The second electron miniband of an InGaAs-based superlattice with eight layers in 22.2 nm

At zero in-plane momentum, an electron's envelope u(z) has H = −(d/dz) p (d/dz) + V, with p = (38.1/m) meV nm² for a relative mass m. These model layers repeat without end:

layer | material | d (nm) | V (meV) | m
1 | In0.52Al0.48As | 1 | 520 | 0.075
2 | In0.53Ga0.47As | 4 | 0 | 0.043
3 | In0.52Al0.48As | 1.2 | 520 | 0.075
4 | In0.53Ga0.47As | 3 | 0 | 0.043
5 | In0.52Al0.48As | 2 | 520 | 0.075
6 | In0.53Ga0.47As | 5 | 0 | 0.043
7 | In0.52Al0.48As | 2 | 520 | 0.075
8 | In0.53Ga0.47As | 4 | 0 | 0.043

Enclose miniband 2 for all Bloch vectors, in meV.

All bounds are rounded outwards (lower ones down, upper ones up). Widths, gaps and percentages come from the printed bounds.

A free (Neumann) cut lets u jump, so it can only lower the levels. A hard (Dirichlet) one forces u = 0, and can only raise them. Neither leaves any dependence on the Bloch vector. Cutting all eight interfaces leaves boxes with levels V + p(jπ/d)², from j = 0 if free and j = 1 if hard. Here p ≈ 508, 886, 508, 886, 508, 886, 508, 886 and pπ²/d² ≈ 5014, 547, 3482, 972, 1253, 350, 1253, 547. Rounded outwards, the free levels start 0, 0, 0 and the hard ones 350, 547, 547.

Cutting through the middles of layers 1, 3, 5 and 7 leaves four wells.

between layers | lowest free levels ≥ | lowest hard levels ≤
1 and 3 | 92.5, 537.0 | 270.2
3 and 5 | 146.3 | 330.6
5 and 7 | 100.1, 420.6 | 152.9, 640.7
7 and 1 | 106.1 | 239.0, 1006.0

Sorted, these put miniband 2 in [100.1, 239.0] and miniband 3 above 106.1, which doesn't separate them.

Each level is certified by a count. A layer's solution with end values u and w gives ⟨H − E⟩ = a(u² + w²) − 2buw, where q = √(|E − V|/p), a = pq cot qd and b = pq/sin qd (hyperbolic if E < V). Adding these forms gives an exact Schur complement, a cyclic matrix in which neighbouring interfaces couple by −b (the last by +b if u is antiperiodic). So the levels below E number Σ ⌊qd/π⌋, over layers with E > V, plus that matrix's negative pivots (Wittrick–Williams).

By Floquet theory the bottom of miniband 2 is the second antiperiodic level. At E = 119.5, with p and q unrounded in the later columns:

layer | E − V | q | qd | a | b
1 | −400.5 | 0.8879 | 0.888 | 634.97 | 446.92
2 | 119.5 | 0.3672 | 1.469 | 33.25 | 327.09
3 | −400.5 | 0.8879 | 1.065 | 572.59 | 352.70
4 | 119.5 | 0.3672 | 1.102 | 164.91 | 364.80
5 | −400.5 | 0.8879 | 1.776 | 477.69 | 157.28
6 | 119.5 | 0.3672 | 1.836 | −88.46 | 337.20
7 | −400.5 | 0.8879 | 1.776 | 477.69 | 157.28
8 | 119.5 | 0.3672 | 1.469 | 33.25 | 327.09

From the interface before layer 1, the diagonal is 668.22, 668.22, 605.84, 737.50, 642.60, 389.23, 389.23, 510.94 and the corner entry 327.09. These rounded entries have pivots 668, 369, 316, 344, 256, 293, 0.51, −360, of the same signs as the exact ones, so the count is 0 + 1 = 1 and the bottom is above 119.5.

The top of miniband 2 is the second periodic level. At E = 130.6:

layer | E − V | q | qd | a | b
1 | −389.4 | 0.8755 | 0.876 | 631.62 | 448.47
2 | 130.6 | 0.3839 | 1.536 | 11.95 | 340.38
3 | −389.4 | 0.8755 | 1.051 | 568.72 | 354.43
4 | 130.6 | 0.3839 | 1.152 | 151.52 | 372.39
5 | −389.4 | 0.8755 | 1.751 | 472.40 | 159.21
6 | 130.6 | 0.3839 | 1.920 | −123.72 | 361.97
7 | −389.4 | 0.8755 | 1.751 | 472.40 | 159.21
8 | 130.6 | 0.3839 | 1.536 | 11.95 | 340.38

From the interface before layer 1, the diagonal is 643.57, 643.57, 580.67, 720.24, 623.92, 348.68, 348.68, 484.35 and the corner entry −340.38. These rounded entries have pivots 644, 331, 231, 176, −165, 502, 87.7, −27.3, of the same signs as the exact ones, so the count is 0 + 2 = 2 and the top is below 130.6.

Bisecting on the same count gives the levels for each choice of cut:

cut at | bottom ≥ | top ≤ | excess over the last row's width | time
every interface | 0 | 547 | 4864% | –
every barrier | 100.1 | 239.0 | 1160% | 0.2 s
middle of layer 1 only | 111.2 | 167.3 | 409% | 61 ms on average
middle of layer 2 only | 118.8 | 162.7 | 298% | –
middle of layer 3 only | 119.3 | 138.7 | 76% | –
middle of layer 4 only | 119.49 | 131.00 | 4.4% | –
middle of layer 5 only | 117.8 | 137.7 | 81% | –
middle of layer 6 only | 117.5 | 180.2 | 469% | –
middle of layer 7 only | 111.7 | 135.3 | 114% | –
middle of layer 8 only | 113.7 | 141.1 | 149% | –
no cut | 119.52 | 130.54 | – | 0.1 s

The free cut in layer 1 loses about 8.3 at the bottom. Adding γu² just after it and subtracting γu² just before it changes nothing in the uncut crystal, but makes the bound 117.92 at γ = 110, 119.52 at γ = 230 and 119.00 at γ = 450 meV nm. These γ are chosen from the uncut crystal's edge state, as about half, once and twice its p(du/dz)/u ≈ 226 there.

With no cut, the bottom is also at most 119.53 and the top at least 130.53, so the width lies in [11.00, 11.02]. Miniband 1 ends in [111.10, 111.11], so the gap below lies in [8.41, 8.43]. Miniband 3 starts in [180.22, 180.23], so the gap above lies in [49.68, 49.70].